Do 5dπ and 5fσ cross in LiH³⁺?

An electron in ℝ³ has H = −½Δ − 3/r_A − 1/r_B in atomic units, with A and B fixed R apart. In ξ = (r_A+r_B)/R and η = (r_B−r_A)/R, the level 5dπ has axial angular momentum m = 1, 2 nodes in ξ and one node in η, and 5fσ has m = 0, one node in ξ and 3 nodes in η (the names are those of the united atom). Are their energies E(R) ever equal?

Bounds are rounded outwards (lower ones down, upper ones up). The column "apart by at least" and the percentage come from the printed bounds.

5dπ starts from charge 4's 5d as −8/25 − 0.003657R². 4pπ and 5dπ never cross, so at large R they end at −9/32 (n = 4 on A) and −9/50 (n = 5 on A), 5dπ with parabolic numbers n₁ = 2, n₂ = 1. There it is about −9/50 − 1/R + 5/(2R²).
5fσ starts from charge 4's 5f as −8/25 − 0.002438R². 2sσ, 3pσ, 4dσ and 5fσ never cross, so at large R they end at −9/8 (n = 2 on A), −1/2 (n = 3 on A), −9/32 (n = 4 on A) and −9/50 (n = 5 on A), 5fσ with parabolic numbers n₁ = 1, n₂ = 3. There it is about −9/50 − 1/R − 5/R².
These series put 5dπ lower at small R and 5fσ lower at large R.

With E = −2p²/R², 2r_Ar_B(H−E) is the sum of X = −∂(ξ²−1)∂ + m²/(ξ²−1) + p²(ξ²−1) − 4Rξ on ξ > 1 and Y = −∂(1−η²)∂ + m²/(1−η²) + p²(1−η²) − 2Rη on |η| < 1. 5dπ pairs X's third eigenvalue α with Y's second β, and 5fσ the second with the fourth. As α + β grows with p and vanishes at the level, a level is above a trial energy exactly when its α + β > 0 there. On Laguerre and Legendre series, X and Y are diagonal plus a sum of squares. Dropping the squares beyond a cut gives exact floors under α and β, and zeroing the coefficients beyond it gives ceilings.
At R = 0.7 and p = 0.28055, 5dπ has α ≤ −6.073 and β ≤ 6.068, so α + β ≤ −0.005; 5fσ has α ≥ −12.0581 and β ≥ 12.0602, so α + β ≥ 0.0021. So 5dπ < −2(0.28055/0.7)² < 5fσ.
At R = 1 and p = 0.4015, 5dπ has α ≥ −6.129 and β ≥ 6.137, so α + β ≥ 0.008; 5fσ has α ≤ −12.130 and β ≤ 12.124, so α + β ≤ −0.006. So 5fσ < −2(0.4015/1)² < 5dπ.
Hence they cross between 0.7 and 1. At 1, cuts at N Laguerre and L Legendre terms give:
N | L | 5fσ | 5dπ | apart by at least | time
5 | 5 | [−0.362, −0.322] | [−0.456, −0.322] | overlap | 10 ms
6 | 5 | [−0.339, −0.322] | [−0.419, −0.322] | overlap | 10 ms
7 | 5 | [−0.324, −0.322] | [−0.390, −0.322] | overlap | 10 ms
8 | 5 | [−0.324, −0.322] | [−0.365, −0.322] | overlap | 10 ms
10 | 5 | [−0.3239, −0.3225] | [−0.3253, −0.3221] | overlap | 10 ms
12 | 7 | [−0.322537, −0.322536] | [−0.322182, −0.322181] | 0.000354 | 10 ms

Bisecting [0.7, 1], with cuts that enclose each level to 1/30 of their difference before rounding:
R | 5dπ | 5fσ | lower | N, L (each the larger of the two levels')
0.8 | [−0.321699, −0.321698] | [−0.321600, −0.321599] | 5dπ | 13, 7
0.9 | [−0.321963, −0.321962] | [−0.322039, −0.322038] | 5fσ | 12, 7
0.85 | [−0.321836, −0.321835] | [−0.321812, −0.321811] | 5dπ | 12, 7
0.88 | [−0.321914, −0.321912] | [−0.321947, −0.321945] | 5fσ | 12, 7
0.86 | [−0.3218617, −0.3218614] | [−0.3218560, −0.3218558] | 5dπ | 12, 7
0.87 | [−0.321888, −0.321887] | [−0.321901, −0.321900] | 5fσ | 12, 7
0.865 | [−0.3218745, −0.3218744] | [−0.3218783, −0.3218781] | 5fσ | 12, 7
0.862 | [−0.3218668, −0.3218666] | [−0.3218649, −0.3218647] | 5dπ | 12, 7
0.864 | [−0.3218720, −0.3218718] | [−0.3218738, −0.3218737] | 5fσ | 12, 7
A crossing lies in [0.862, 0.864], a range of 0.23%. The product RE falls as R grows, by the virial theorem, so the energy there is between 0.864×(−0.32188)/0.862 ≥ −0.3227 and 0.862×(−0.32186)/0.864 ≤ −0.3211, using long cuts for 5dπ's floor at 0.864 and its ceiling at 0.862.

There, uncertified, 5dπ has kinetic energy 0.3241, ⟨ξ⟩ = 7.36 and ⟨η⟩ = −0.04 in its eigenfunctions of X and Y, and 5fσ has 0.3257, 10.0 and −0.04, so the slopes differ by 0.0016/0.862 ≈ 0.0019.

Since RE falls, on a stretch [x, y] the difference 5dπ − 5fσ is at least (y × 5dπ's floor at y − x × 5fσ's ceiling at x)/y:
on [1.948, 2], (1.948×0.33 − 2×0.32)/2 ≥ 0.00142;
on [1.902, 1.948], (1.902×0.33 − 1.948×0.321)/1.948 ≥ 0.00120;
on [1.861, 1.902], (1.861×0.3298 − 1.902×0.3206)/1.902 ≥ 0.00209;
on [1.823, 1.861], (1.823×0.3293 − 1.861×0.3209)/1.861 ≥ 0.00167;
on [1.789, 1.823], (1.789×0.3289 − 1.823×0.3211)/1.823 ≥ 0.00166;
on [1.758, 1.789], (1.758×0.3286 − 1.789×0.3212)/1.789 ≥ 0.00170;
on [1.729, 1.758], (1.729×0.3283 − 1.758×0.3214)/1.758 ≥ 0.00148;
on [1, 1.00011], (1×0.32253 − 1.00011×0.32219)/1.00011 ≥ 0.000304.
With 169 more such stretches, not shown, that excludes a crossing from 1 to 2.